Inner projections for two electrons in a one-dimensional trap, with truncated Coulomb repulsion

Two electrons in ℝ have H = ½(p₁² + p₂² + r₁² + r₂²) + V in oscillator units, with V = 10/(1 + r) at distance r. E is the lowest level with even relative parity (a singlet) and an unexcited centre of mass.

Bounds are rounded outwards (lower ones down, upper ones up). Gaps come from the printed numbers.

Write the state as f(r) times the free exp(−r²/4). On f, H = 1 + K + V, and means ⟨…⟩ have the weight exp(−r²/2). Here Krᵏ = k rᵏ − k(k − 1) rᵏ⁻², so Kr² = −2 + 2r² and Kr³ = −6r + 3r³. Its levels are 0, 2, 4, 6, 8, … ⟨Krᵏ⟩ = 0 and ⟨r⟩ = μ = √(2/π) ≈ 0.7978846 give ⟨r²⟩ = 1, ⟨r³⟩ = 2μ, ⟨r⁴⟩ = 3, ⟨r⁵⟩ = 8μ, ⟨r⁶⟩ = 15 and ⟨r⁷⟩ = 48μ.

Schwarz's inequality gives V ≥ |g⟩⟨g|/⟨g²/V⟩ for any g. Choosing g = (K − ε)f makes this weaker repulsion solvable: it lifts as many of K's levels above ε as the quadratic form G = ⟨fg⟩ + ⟨g²/V⟩ has negative directions. Try f = 1, with Kf = 0 and 1/V = (1 + r)/10:
⟨(1 + r)f²⟩ = ⟨1 + r⟩ = 1 + μ.
So G ≈ 0.17979ε² − ε, negative from 0 to 5.562. K's next level is 2, so this proves only E − 1 ≥ 2.

At ε = 4.586, three levels must be lifted:
f = 1 − 0.48r² + 0.047r³
g = −3.626 − 0.282r + 1.24128r² − 0.074542r³
⟨fg⟩ ≈ −2.323
⟨g²/V⟩ ≈ 1.461;
f = 1 − 3.6r² + 1.4r³
g = 2.614 − 8.4r + 9.3096r² − 2.2204r³
⟨fg⟩ ≈ −1.872
⟨g²/V⟩ ≈ 1.268;
f = 1 − 0.14r² + 0.85r³
g = −4.306 − 5.1r + 0.36204r² − 1.3481r³
⟨fg⟩ ≈ ⟨−4.306 − 5.1r + 0.96488r² − 4.2942r³ − 4.385686r⁴ + 0.496468r⁵ − 1.145885r⁶⟩ ≈ −41.43922
⟨g²/V⟩ ≈ ⟨1.854164 + 6.246284r + 6.681331r² + 3.080914r³ + 2.179872r⁴ + 1.290556r⁵ + 0.08412414r⁶ + 0.1817374r⁷⟩ ≈ 41.43519.
G ≈ [[−0.862, −0.0370, 0.00200], [−0.0370, −0.604, 0.000265], [0.00200, 0.000265, −0.00403]] is negative definite, so E − 1 ≥ 4.586. Bazley's projection on 1, 2, 4, 8 and 16 of K's eigenfunctions gives 2.000, 4.000, 4.59239, 4.59243 and 4.59255.

Building f from the first n of 1, r², r³, …, with Rayleigh–Ritz in the same, encloses E − 1. Gaps are relative to V's shift of this level, about 4.59.
n | lower | upper | gap | time
2 | 3.99 | 4.64 | 14% | 9 ms
3 | 4.586 | 4.598 | 0.26% | 10 ms
4 | 4.59244 | 4.59287 | 0.0094% | 10 ms
6 | 4.592686 | 4.592749 | 0.0014% | 20 ms
8 | 4.5927320 | 4.5927389 | 0.00015% | 40 ms
12 | 4.592738072 | 4.592738143 | 1.5×10⁻⁶% | 70 ms
So 5.592738072 ≤ E ≤ 5.592738143.